Choosing moments to bound the energy of the heptatrienyl anion in the Pariser–Parr–Pople model

The neutral parent is C₇H₉, with the SMILES [CH2]C=CC=CC=C. Its seven carbons, numbered in that order, have one π orbital each, and the six bonds are 1–2–…–7. The Hamiltonian is H = −t Σ hᵢⱼ + U Σ nᵢ↑nᵢ↓ + Σ Vᵢⱼ(nᵢ − 1)(nⱼ − 1), where hᵢⱼ = Σσ (c†ᵢσ cⱼσ + h.c.) hops along a bond. Here t = 2.4 eV and U = 8 eV. The geometry is idealized as flat, with bonds of 1.4 Å and 120° angles; 1–2–3–4, 2–3–4–5, 3–4–5–6 and 4–5–6–7 are trans. The last sum has each pair of atoms once. At r Å apart, Vᵢⱼ is the screened form U/(2√(1 + 0.6117r²)) rounded to 0.01 eV, which at the shortest distances gives 2.70 eV at 1.40 Å, 1.87 eV at 2.42 Å and 1.31 eV at 3.70 Å.

E₀ is the lowest energy of this finite lattice model with eight π electrons. Which of 10 families of constraints raise a lower bound on it most cheaply?

Bounds are rounded outwards (lower ones down, upper ones up). Unless stated otherwise, gaps and percentages come from the printed numbers.

The Hückel levels are ±4.435, ±3.394, ±1.837 and 0 eV, so eight free electrons close a shell below a gap of 1.837 eV, at a total of −19.33 eV. With the interaction, the best determinant found, which breaks spin symmetry with |n↑ − n↓| up to 0.50, gives E₀ ≤ −4.607 eV, and a Lanczos vector of spin 0 over 1225 determinants gives E₀ ≤ −5.996 eV. Their difference, 1.389 eV, serves as the correlation energy.

A ground state makes the matrix ⟨A†B⟩ positive semidefinite for A, B in any list of operators, and has ⟨A†(Σnᵢ − 8)⟩ = 0, so the least ⟨H⟩ under these conditions is a lower bound. The first list has 1, cᵢσ, nᵢ, nᵢ↑nᵢ↓, cᵢ↑cᵢ↓, the spins Sᵢ and their adjoints. Averaging over spin rotations and the symmetry (1↔7, 2↔6, 3↔5) leaves 89 unknown moments, and the bound is −11.712 eV. No state has the optimal moments found. They make atom 2 empty, single and double with probabilities p₀ = 0.000, p₁ = 0.902 and p₂ = 0.098, for which Cauchy–Schwarz limits √(⟨h₁₂⟩² + ⟨h₂₃⟩²) to √(8p₁)(√p₀ + √p₂) = 0.84, yet they have √(1.602² + 1.106²) = 1.95.

At atom 2 the equations of motion are
  [c₂↑, H] = −2.4c₁↑ − 2.4c₃↑ + 8n₂↓c₂↑ + φc₂↑,
  [n₂↓c₂↑, H] = 8n₂↓c₂↑ + φn₂↓c₂↑ − 2.4(n₂↓c₁↑ − S⁻₂c₁↓ + c†₁↓c₂↑c₂↓) − 2.4(n₂↓c₃↑ − S⁻₂c₃↓ + c†₃↓c₂↑c₂↓),
where φ = 2.7(n₁ − 1) + 2.7(n₃ − 1) + 1.87(n₄ − 1) + 1.31(n₅ − 1) + … is the potential of the other atoms.
They suggest some of these 10 candidates, each taken together with adjoints, spin-rotated images and i ↔ j:
- Hubbard operators: nᵢ↓cᵢ↑ on the 7 atoms
- hops: Σσ c†ᵢσ cⱼσ on the 6 bonds
- spin-flip hops: c†ᵢ↑cⱼ↓ on the 6 bonds
- spin-dressed electrons: Sᶻᵢcⱼ↑ + S⁻ᵢcⱼ↓ on the 6 bonds
- pair-dressed holes: c†ⱼ↓cᵢ↑cᵢ↓ on the 6 bonds
- exchange operators: Sᵢ·Sⱼ on the 6 bonds
- spin-dressed Hubbard operators: Sᶻᵢ(nⱼ↓ − ½)cⱼ↑ + S⁻ᵢ(nⱼ↑ − ½)cⱼ↓ on the 6 bonds
- distant charge dressings: nᵢcₖ↑ on the 5 pairs i, k two bonds apart
- three-site density matrices: ρ ⪰ 0 on the 5 connected triples
- four-site density matrices: ρ ⪰ 0 on the 4 connected sets of four

Each round tries every candidate left. The table gives the share of the remaining gap that it closes, and in brackets the moments that it adds. Of those that close at least 2% and a third of the round's largest share, the best per added moment is kept. A row ends when its family is kept. We stop after six rounds. Figures for sets whose bounds aren't printed use unrounded values.

candidate | round 1 | round 2 | round 3 | round 4 | round 5 | round 6
Hubbard operators | 73% (33)
hops | 33% (54) | 12% (48) | 32% (48)
spin-flip hops | 5% (39) | 0% (33) | 0% (28) | 28% (22) | 0% (22) | 0% (14)
spin-dressed electrons | 0% (70) | 35% (91)
pair-dressed holes | 51% (65) | 7% (89) | 3% (131) | 46% (125) | 14% (102) | 16% (62)
exchange operators | 0% (39) | 0% (39) | 1% (39) | 5% (49) | 1% (36) | 0.5% (22)
spin-dressed Hubbard operators | 0% (80) | 9% (91) | 9% (121) | 15% (121) | 11% (102) | 9% (62)
distant charge dressings | 0.1% (54) | 19% (71) | 17% (117) | 10% (108) | 8% (93) | 11% (61)
three-site density matrices | 83% (195) | 66% (178) | 62% (149) | 68% (133)
four-site density matrices | 96% (1681) | 90% (1658) | 89% (1605) | 88% (1577) | 64% (1444)

round | added | moments | largest block | seconds for the kept set | E₀ ≥ | gap/correlation energy
1 | Hubbard operators | 122 | 8 | 0.06 | −7.518 | 110%
2 | spin-dressed electrons | 213 | 14 | 0.1 | −6.990 | 72%
3 | hops | 261 | 14 | 0.1 | −6.675 | 49%
4 | three-site density matrices | 394 | 14 | 0.5 | −6.216 | 16%
5 | four-site density matrices | 1838 | 20 | 20 | −6.076 | 5.8%
6 | pair-dressed holes | 1900 | 20 | 20 | −6.063 | 4.8%

The spin-dressed electrons work together with the Hubbard operators: they raise the bound by under 0.001 eV in round 1, but by 0.528 eV in round 2. Once the Hubbard operators are in, the gain from four-site density matrices falls from 5.486 eV to 1.366 eV. Leaving one family out of the final set multiplies its gap by 1.23 (Hubbard operators), 1.49 (spin-dressed electrons), 1.44 (hops), 1.00 (three-site density matrices), 2.9 (four-site density matrices) and 1.19 (pair-dressed holes).

Here are some uncertified moments of the optima found, beside the symmetry-averaged trial state's. Spin correlations are left out where the energy needn't fix them yet.

moment | round 1 | round 2 | round 6 | trial state
⟨n₁⟩ | 1.163 | 1.176 | 1.179 | 1.178
⟨n₂⟩ | 1.129 | 1.091 | 1.066 | 1.060
⟨n₃⟩ | 1.147 | 1.184 | 1.213 | 1.223
⟨n₄⟩ | 1.121 | 1.099 | 1.084 | 1.077
⟨n₁↑n₁↓⟩ | 0.206 | 0.239 | 0.247 | 0.248
⟨n₂↑n₂↓⟩ | 0.247 | 0.228 | 0.212 | 0.210
⟨n₃↑n₃↓⟩ | 0.223 | 0.277 | 0.309 | 0.316
⟨n₄↑n₄↓⟩ | 0.223 | 0.224 | 0.233 | 0.228
⟨h₁₂⟩ | 1.434 | 1.431 | 1.468 | 1.492
⟨h₂₃⟩ | 1.082 | 1.109 | 1.033 | 1.015
⟨h₃₄⟩ | 1.191 | 1.207 | 1.244 | 1.238
⟨S₁·S₂⟩ | – | −0.334 | −0.359 | −0.368
⟨S₂·S₃⟩ | – | −0.184 | −0.152 | −0.142
⟨S₃·S₄⟩ | – | −0.219 | −0.217 | −0.215

The mean occupations per one-electron orbital, each rounded on its own, are:

level | round 1 | round 2 | round 6 | trial state
−4.435 | 1.999 | 1.967 | 1.955 | 1.958
−3.394 | 1.981 | 1.958 | 1.946 | 1.944
−1.837 | 1.919 | 1.919 | 1.915 | 1.917
0.000 | 1.546 | 1.790 | 1.884 | 1.888
1.837 | 0.399 | 0.241 | 0.163 | 0.152
3.394 | 0.102 | 0.084 | 0.081 | 0.085
4.435 | 0.054 | 0.041 | 0.055 | 0.057

With the multipliers checked in interval arithmetic, the families kept give −6.063 ≤ E₀ ≤ −5.996 eV. For the plain Hubbard model on the same graph, in units of t, here is the bracket with the first list and Hubbard operators, and the share of it that one more family closes.

model | Hubbard, U = 1t | Hubbard, U = 2t | Hubbard, U = 4t
E₀ ≤ | −5.879 | −3.956 | −0.705
E₀ ≥ | −5.980 | −4.271 | −1.410
hops | 0% | 0% | 0%
spin-flip hops | 0% | 0% | 0%
spin-dressed electrons | 60% | 61% | 60%
pair-dressed holes | 18% | 13% | 9%
exchange operators | 0% | 0% | 0%
spin-dressed Hubbard operators | 15% | 14% | 17%
distant charge dressings | 23% | 16% | 10%
three-site density matrices | 55% | 66% | 74%
four-site density matrices | 87% | 90% | 93%